A static Holstein distortion of the t–J model on a chain with four-rings and eight sites per cell at n = 1/2

Spin-½ electrons move on an infinite one-dimensional lattice with sites A, B, C, D, E, F, G and L in each cell, and the operators c are projected so that no site is doubly occupied. Each cell's bonds, with the far end's cell offset in brackets, are of three types:
  α: A–B, A–D, B–C, C–D, E–F, E–L, F–G, G–L
  β: B–F, D–L, F–B(1), L–D(1)
  γ: B–L, F–D(1)
Coordination numbers are 2 for A, C, E and G, and 5 for B, D, F and L.

  H = Σ_bonds [−t T_ij + J(S_i·S_j − (1/4) n_i n_j)],

with T_ij = Σ_σ (c†_iσ c_jσ + h.c.), n_i = n_i↑ + n_i↓ and S_i the spin at i. Here t = 1 and J = 0.4. There are n = 1/2 electrons per site, or 4 per cell, and e is the ground-state energy per site. A static distortion adds u n_i to H on A and C, and subtracts it on E and G, at an elastic cost Ku² per site, with |u| ≤ 4. For which K does the minimum of Φ = e(u) + Ku² provably lie at u ≠ 0, and where?

Bounds on e, Φ and |u| are rounded outwards (lower ones down, upper ones up), and the limits on K down. Gaps come from the printed numbers.

Lower bounds come from Anderson's argument. In a symmetry-averaged state equivalent terms have equal means, so one cell of H − μ Σ n_i has the same mean as any cluster operator h with the same total coefficient for each type of term. That mean is at least the lowest level of h over all particle numbers, or the sum of these if several clusters share h. The equivalent sites are A ~ C ~ E ~ G and B ~ D ~ F ~ L. At u ≠ 0 only the symmetries that keep the distortion count, so some types split. The coefficients are optimized on the sites A0 B0 D0 E0 L0 (I) and B0 E0 F0 G0 L0 (II), and then on B0 E0 F0 G0 L0 A1 B1 C1 D1 L1, there with T_ij and S_i·S_j allowed on further pairs, in 5 s a point. Sites are named by position, so B1 is site B of cell 1. Upper bounds are from matrix-product states of bond dimension up to 56. The gap between the two is given relative to the energy 0.8629 that the undistorted trial state gains over uncorrelated sites, filled at random. At u = 0 these have energy −0.0438.

At u = 0, with sites numbered from 1 as listed, the coefficients on five sites, at μ = 0.37, round to
  h on I = −0.12 T_12 − 0.14 T_13 − 0.26 T_45 − 0.93 T_35 − 0.65 T_25 − 0.18 S_1·S_2 − 0.24 S_1·S_3 − 0.25 S_4·S_5 − 0.02 S_3·S_5 + 0.1 S_2·S_5 − 0.11 n_1 n_2 − 0.06 n_1 n_3 + 0.38 n_4 n_5 − 0.47 n_3 n_5 − 0.03 n_2 n_5 + 0.01 n_1 − 0.24 n_4 + 0.16 n_2 + 0.31 n_3 + 0.22 n_5.
  h on II = −5.13(T_23 + T_34)/2 − 2.35(T_25 + T_45)/2 − 3.07 T_13 − 1.35 T_15 + 2.9(S_2·S_3 + S_3·S_4)/2 + 0.97(S_2·S_5 + S_4·S_5)/2 + 1.62 S_1·S_3 + 0.7 S_1·S_5 − 0.75(n_2 n_3 + n_3 n_4)/2 − 0.26(n_2 n_5 + n_4 n_5)/2 + 0.07 n_1 n_3 − 0.17 n_1 n_5 − 1.25(n_2 + n_4)/2 − 1.07 n_1 + 0.11 n_3 − 1.21 n_5.
With 0, 1, 2, … electrons the lowest levels are about 0.00, −0.96, −1.119, −1.112, −1.105, −0.04 on I; 0.00, −5.71, −9.287, −9.286, −9.285, −7.11 on II. The proved minima give e ≥ [−1.1190 − 9.2872 + 0.37 × 4]/8 ≥ −1.1158. A separate certificate, not shown, has less rounded coefficients, and its own minima over all particle numbers give −1.1154.

At u = 2, the coefficients on five sites, at μ = −0.57, round to
  h on I = −0.52 T_12 − 3.48 T_13 − 0.8 T_25 − 2 T_35 − 0.44 T_45 + 1.28 S_1·S_2 + 0.32 S_1·S_3 − 0.54 S_2·S_5 + 0.8 S_3·S_5 + 0.11 S_4·S_5 + 4.76 n_1 n_2 − 5.16 n_1 n_3 + 0.46 n_2 n_5 − 0.2 n_3 n_5 + 1.18 n_4 n_5 + 5.14 n_1 − 0.96 n_4 − 0.67 n_2 + 1.77 n_3 − 0.37 n_5.
  h on II = −2 T_13 − 1.2 T_15 − 1.81(T_23 + T_34)/2 − 1.75(T_25 + T_45)/2 + 0.8 S_1·S_3 + 1.34 S_1·S_5 + 0.53(S_2·S_3 + S_3·S_4)/2 + 0.96(S_2·S_5 + S_4·S_5)/2 − 0.2 n_1 n_3 − 0.66 n_1 n_5 + 1.12(n_2 n_3 + n_3 n_4)/2 − 2.7(n_2 n_5 + n_4 n_5)/2 − 1.9(n_2 + n_4)/2 + 0.04 n_1 − 1.02 n_3 + 2.53 n_5.
The levels are about 0.00, −2.51, −3.190, −3.194, −0.94, 4.38 on I; 0.00, −3.31, −4.96, −5.524, −5.525, −4.39 on II. The proved minima give e ≥ [−3.1941 − 5.5246 − 0.57 × 4]/8 ≥ −1.3749. A separate certificate with less rounded coefficients gives −1.3746.

The table's other lower bounds, including all those on 10 sites, come from separate certificates that are not shown. Unless stated otherwise, what follows uses the better lower bound in each row.
u | lower bound, 5 sites | lower bound, 10 sites | upper bound | gap
0 | −1.1154 | −0.9178 | −0.9067 | 1.3%
0.25 | −1.1830 | −0.9235 | – | –
0.5 | −1.1917 | −0.9404 | −0.9273 | 1.5%
1 | −1.2309 | −0.9982 | −0.9809 | 2.0%
1.5 | −1.2948 | −1.0773 | −1.0559 | 2.5%
2 | −1.3746 | −1.1699 | −1.1446 | 2.9%
2.5 | −1.4628 | −1.2723 | −1.2426 | 3.4%
3 | −1.5589 | −1.3801 | −1.3491 | 3.6%
4 | −1.7691 | −1.6053 | – | –

The lattice distorts if some trial state has Φ below the lower bound at u = 0:
  u = 0.5: (−0.9178 + 0.9273)/0.5² proves it for K < 0.038
  u = 1: (−0.9178 + 0.9809)/1² proves it for K < 0.063
  u = 1.5: (−0.9178 + 1.0559)/1.5² proves it for K < 0.061
  u = 2: (−0.9178 + 1.1446)/2² proves it for K < 0.056
  u = 2.5: (−0.9178 + 1.2426)/2.5² proves it for K < 0.051
  u = 3: (−0.9178 + 1.3491)/3² proves it for K < 0.047
So u ≠ 0 for every K < 0.063. The bound from five sites would reach K < 0.025. If the trial energy at u = 0 were exact, the limit would be 0.082.

A symmetry reverses u, and e is concave in u since H is linear in it. So between grid points e lies above the chords of the lower bounds. At K = 0.05 the best trial state has Φ ≤ −1.1446 + 0.05 × 2² ≤ −0.9446.
range of u | slope of the chord | Φ is at least | verdict
0 to 0.25 | −0.0228 | −0.9204 | excluded
0.25 to 0.5 | −0.0676 | −0.9279 | excluded
0.5 to 1 | −0.1156 | −0.9482 | possible
1 to 1.5 | −0.1582 | −0.9648 | possible
1.5 to 2 | −0.1852 | −0.9710 | possible
2 to 2.5 | −0.2048 | −0.9701 | possible
2.5 to 3 | −0.2156 | −0.9598 | possible
3 to 4 | −0.2252 | −0.9301 | excluded
Solving for the crossings, and rounding outwards, leaves 0.84 ≤ |u| ≤ 2.81.

At K = 0.035, u = 3 gives Φ ≤ −1.0341, which leaves 2.06 ≤ |u| ≤ 4. At K = 0.1, u = 0 gives Φ ≤ −0.9067, which leaves |u| ≤ 0.89. At K = 0.3, u = 0 gives Φ ≤ −0.9067, which leaves |u| ≤ 0.24.